Confining the equilibrium size of ³A₁g in two electrons on four charges 2/3 (square)

Two electrons move in the continuum around fixed point charges: X(1), X(2), X(3) and X(4) go round a square of side R. In atomic units Ĥ = h₁ + h₂ + 1/r₁₂ + C/R, with h = −∇²/2 − (2/3)/r_X(1) − (2/3)/r_X(2) − (2/3)/r_X(3) − (2/3)/r_X(4). Here C/R is the centres' exact repulsion, so C is 4·(4/9)/1 + 2·(4/9)/1.414 ≈ 2.406. The point group is D4h, with X(1) at (0.71, 0, 0)R, X(2) at (0, 0.71, 0)R, X(3) at (−0.71, 0, 0)R and X(4) at (0, −0.71, 0)R. E(R) is the lowest level in ³A₁g (totally symmetric). Where is its minimum, with the shape held fixed?

Bounds are rounded outwards (lower ones down, upper ones up), C is rounded down in the bound for small R, and each chord's constant term comes from its rounded slope. Gaps and the percentage come from the printed numbers, and the gaps are rounded up.

At each size, h is replaced by certified lower bounds on its levels, and 1/r₁₂ by the smaller (Q r₁₂ Q)⁻¹ on a set Q of orbital pairs. That is Bazley's lower bound on E, and it also gives a ρ below the next level. A normalized ψ of K correlated Gaussians gives the upper bound λ, with residual r = (Ĥ − λ)ψ. For a shift c that makes Ĥ + c positive, (Ĥ − E)(Ĥ − ρ)/(Ĥ + c) ≥ 0. This weighted form of Temple's inequality puts E within the gap μ(ρ + c)/(ρ − λ) of λ, for a certified μ ≥ ⟨r|(Ĥ + c)⁻¹|r⟩, rounded up far enough to cover the rounding of λ. An uncertified scan with a small basis locates the well and guides the choice of sizes. At R = 3.32, where ρ = −0.343 and c = 1.766:

K | λ | weighted gap
8 | −0.3766 | 0.00324·1.423/0.0336 ≤ 0.1373
16 | −0.3779 | 0.000691·1.423/0.0349 ≤ 0.0282
32 | −0.37818 | 0.000108·1.423/0.03518 ≤ 0.00437
64 | −0.378226 | 1.14×10⁻⁵·1.423/0.035226 ≤ 0.000461
128 | −0.3782305 | 1.94×10⁻⁶·1.423/0.0352305 ≤ 0.0000784

The well's lowest upper bound is U = −0.3782305, at R = 3.32. Other sizes, each with its own c, can do with fewer Gaussians where they lie well above that:

R | Bazley | ρ | K | λ | weighted gap | best lower bound L | seconds
1.2 | −0.0284 | 0.112 | 8 | −0.0259 | 0.00133·3.207/0.1379 ≤ 0.0310 | −0.0284 | 15
2.4 | −0.3591 | −0.286 | 16 | −0.35699 | 0.000411·1.702/0.07099 ≤ 0.00986 | −0.3591 | 16
3.05 | −0.3784 | −0.338 | 128 | −0.3770223 | 1.59×10⁻⁶·1.464/0.0390223 ≤ 0.0000597 | −0.3770820 | 67
3.23 | −0.3794 | −0.341 | 128 | −0.3781003 | 1.70×10⁻⁶·1.445/0.0371003 ≤ 0.0000663 | −0.3781666 | 74
3.32 | −0.3795 | −0.343 | 128 | −0.3782305 | 1.94×10⁻⁶·1.423/0.0352305 ≤ 0.0000784 | −0.3783089 | 69
3.43 | −0.3794 | −0.344 | 128 | −0.3780924 | 2.32×10⁻⁶·1.405/0.0340924 ≤ 0.0000957 | −0.3781881 | 86
3.63 | −0.3785 | −0.345 | 128 | −0.3771766 | 2.31×10⁻⁶·1.383/0.0321766 ≤ 0.0000993 | −0.3772759 | 77
4.4 | −0.3705 | −0.342 | 128 | −0.369373 | 3.35×10⁻⁶·1.342/0.027373 ≤ 0.000165 | −0.369538 | 70
6.5 | −0.3502 | −0.322 | 16 | −0.3472 | 0.00195·1.398/0.0252 ≤ 0.1082 | −0.3502 | 13
11 | −0.3408 | −0.311 | 8 | −0.3371 | 0.00246·1.561/0.0261 ≤ 0.1472 | −0.3408 | 14
20 | −0.3165 | −0.317 | 8 | −0.3133 | no bound | −0.3165 | 13

Scaling lengths by R turns R²Ĥ into a kinetic energy plus R times a fixed potential, so R²E is concave and lies above its chords. Between sizes a and b, R²(E − U) is therefore at least its own chord less |U|(R − a)(b − R). Give each size with L > U the reach w = R√((L − U)/|U|), rounded down. By Cauchy–Schwarz, E stays above U between two sizes whose reaches add up to more than the step between them:

R | L − U | w | w + next w, against the step
1.2 | 0.3498305 | 1.15 | 1.689 > 1.2
2.4 | 0.0191305 | 0.539 | 0.707 > 0.65
3.05 | 0.0011485 | 0.168 | 0.2099 > 0.18
3.23 | 0.0000639 | 0.0419 | —
3.32 | −0.0000784 | no reach | —
3.43 | 0.0000424 | 0.0363 | 0.2183 > 0.2
3.63 | 0.0009546 | 0.182 | 0.849 > 0.77
4.4 | 0.0086925 | 0.667 | 2.427 > 2.1
6.5 | 0.0280305 | 1.76 | 5.22 > 4.5
11 | 0.0374305 | 3.46 | 11.53 > 9
20 | 0.0617305 | 8.07 | —

For small R, uniting the centres and dropping the electrons' repulsion (1s 2s, charge 8/3) gives E ≥ −40/9 + 2.4063/R, which is at least 0.36 up to R = 0.5. Its reach there is 0.698, and 1.848 > 0.7 joins it to R = 1.2. Over R ≤ 20, then, E is lowest between R = 3.23 and 3.43 (±3.0%), which proves a local minimum. The chords there, rounded down to R²E ≥ 4.1115987 − 2.4944189R and 4.2651361 − 2.5406651R, keep E above −0.378328 and −0.378358, so that minimum is in [−0.378358, −0.3782305]. Reaching R = 20 from there costs at least 0.0617305. The minimum is at least 0.066086 above separated centres with one 1s electron on a charge 2/3 and one 1s electron on another charge 2/3 (−2/9 − 2/9 = −4/9). Bazley's bounds alone first exceed U at R = 2.4 and 4.4, going outwards.